Weighted Anderson clusters for the spin-½ Heisenberg dimer–plaquette chain

Each cell n ∈ ℤ has spins aₙ, bₙ, cₙ and dₙ of length ½ (ħ = 1), and

H = Σₙ [aₙ·bₙ + aₙ·cₙ + bₙ·dₙ + cₙ·dₙ + 0.5 bₙ·cₙ + 0.75 dₙ·aₙ₊₁].

Bound the ground-state energy per cell, e, by sharing each coupling among its copies in a finite cluster, equally and then optimally.

Gaps come from the printed, rounded bounds.

If the translates of K add up to H, then e is at least K's lowest level. All bounds are verified and rounded outwards. On the consecutive sites a₁, b₁, c₁, d₁, a₂ (written a₁…a₂), equal shares give

K = a₁·b₁ + a₁·c₁ + b₁·d₁ + c₁·d₁ + (1/2) b₁·c₁ + (3/4) d₁·a₂.

The sectors of K begin at −1.9854 for total spin ½ (5 multiplets), −0.839 for 3/2 (4) and 1.3125 for 5/2 (1). So e ≥ −1.986.

On a₁…a₃, equal shares give

K = (1/2) (a₁·b₁ + a₂·b₂ + a₁·c₁ + a₂·c₂ + b₁·d₁ + b₂·d₂ + c₁·d₁ + c₂·d₂) + (1/4) (b₁·c₁ + b₂·c₂) + (3/8) (d₁·a₂ + d₂·a₃).

The sectors of K begin at −1.955 for total spin ½ (42 multiplets), −1.522 for 3/2 (48), −0.862 for 5/2 (27), 0.144 for 7/2 (8) and 1.3125 for 9/2 (1). So e ≥ −1.955.

The lowest multiplet has ⟨a₁·b₁⟩ = −0.499 and ⟨a₂·b₂⟩ = −0.482; ⟨a₁·c₁⟩ = −0.499 and ⟨a₂·c₂⟩ = −0.482; ⟨b₁·d₁⟩ = −0.486 and ⟨b₂·d₂⟩ = −0.442; ⟨c₁·d₁⟩ = −0.486 and ⟨c₂·d₂⟩ = −0.442; ⟨d₁·a₂⟩ = −0.14 and ⟨d₂·a₃⟩ = −0.31. To first order, moving part of a positive coupling to a copy with a higher mean raises the level. Optimizing and rounding gives

K = 0.05 a₁·b₁ + 0.95 a₂·b₂ + 0.05 a₁·c₁ + 0.95 a₂·c₂ + 0.4 b₁·d₁ + 0.6 b₂·d₂ + 0.4 c₁·d₁ + 0.6 c₂·d₂ + 0.25 b₁·c₁ + 0.25 b₂·c₂ + 0.55 d₁·a₂ + 0.2 d₂·a₃.

The sectors of K begin at −1.9272 for total spin ½, −1.858 for 3/2, −1.333 for 5/2, −0.499 for 7/2 and 1.3125 for 9/2. So e ≥ −1.9272. This cluster's −1.9268 in the table below uses the shares before rounding.

Matrix-product states of bond dimension χ give e ≤ −1.646 (χ = 2), −1.9214 (χ = 4), −1.92309 (χ = 8) and −1.92311 (χ = 16 to 48). For 14 of the 34 clusters tried, picked by their results, the table has the lower bound with equal shares, that level's total spin, and the bound with optimized shares. A gap is the distance to −1.92311 as a fraction of |e| ≈ 1.92311.

cluster | spins | states | equal shares | total spin | gap | optimized | gap | time
a₁…a₂ | 5 | 32 | −1.986 | ½ | 3.3% | −1.986 | 3.3% | 0.01 s
d₁…a₃ | 6 | 64 | −1.936 | 1 | 0.67% | −1.936 | 0.67% | 0.01 s
a₁…c₂ | 7 | 128 | −1.945 | ½ | 1.1% | −1.936 | 0.67% | 0.03 s
b₁…a₃ | 8 | 256 | −1.960 | 0 | 1.9% | −1.936 | 0.67% | 0.03 s
a₁…a₃ | 9 | 512 | −1.955 | ½ | 1.7% | −1.9268 | 0.19% | 0.04 s
b₁…c₃ | 10 | 1024 | −1.9270 | 1 | 0.20% | −1.9256 | 0.13% | 0.07 s
a₁…c₃ | 11 | 2048 | −1.936 | ½ | 0.67% | −1.9247 | 0.083% | 0.2 s
a₁…d₃ | 12 | 4096 | −1.952 | 0 | 1.5% | −1.9247 | 0.083% | 0.4 s
b₁…a₄ | 12 | 4096 | −1.938 | 1 | 0.77% | −1.92401 | 0.047% | 0.3 s
c₁…b₄ | 12 | 4096 | −2.152 | 0 | 12% | −1.9257 | 0.13% | 0.5 s
d₁…c₄ | 12 | 4096 | −1.938 | 1 | 0.77% | −1.92401 | 0.047% | 0.3 s
a₁…a₄ | 13 | 8192 | −1.945 | ½ | 1.1% | −1.92380 | 0.036% | 0.4 s
b₁…c₄ | 14 | 16384 | −1.9252 | 0 | 0.11% | −1.92394 | 0.043% | 1 s
d₁…a₅ | 14 | 16384 | −1.9328 | 1 | 0.50% | −1.92355 | 0.023% | 2 s

So −1.92355 ≤ e ≤ −1.92311. The lower bound comes from the row d₁…a₅, by a separate certificate that is not printed. Optimized, a₁…c₃ already beats the −1.9252 of 14 spins with equal shares. On a₁…c₃ optimizing gains 0.0113. With the rest kept equal, reweighting aₙ·bₙ, aₙ·cₙ, bₙ·dₙ and cₙ·dₙ alone recovers over 99.9% of the unrounded gain; bₙ·cₙ alone, under 0.1%; dₙ·aₙ₊₁ alone, under 0.1%.

On d₁…a₅, the rounded shares below, listed from left to right, prove e ≥ −1.92360. This cluster's −1.92355 in the table above uses the shares before rounding. At the optimum, some state of the lowest level gives all copies of a term one mean. The means are uncertified.

term | copies' means at equal shares | new shares | common mean at the optimum | trial state
aₙ·bₙ | −0.47, −0.49, −0.49 | 0.15, 0.51, 0.34 | −0.486 | −0.486
aₙ·cₙ | −0.47, −0.49, −0.49 | 0.15, 0.51, 0.34 | −0.486 | −0.486
bₙ·dₙ | −0.49, −0.49, −0.47 | 0.34, 0.51, 0.15 | −0.486 | −0.486
cₙ·dₙ | −0.49, −0.49, −0.47 | 0.34, 0.51, 0.15 | −0.486 | −0.486
bₙ·cₙ | 0.25, 0.25, 0.25 | 0.17, 0.16, 0.17 | 0.250 | 0.250
dₙ·aₙ₊₁ | −0.23, −0.10, −0.10, −0.23 | 0.06, 0.32, 0.31, 0.06 | −0.138 | −0.136

Periodic rings have the uncertified energies per cell −1.9354 for 2 cells (below [−1.92355, −1.92311]), −1.9217 for 3 (above) and −1.9233 for 4 (inside).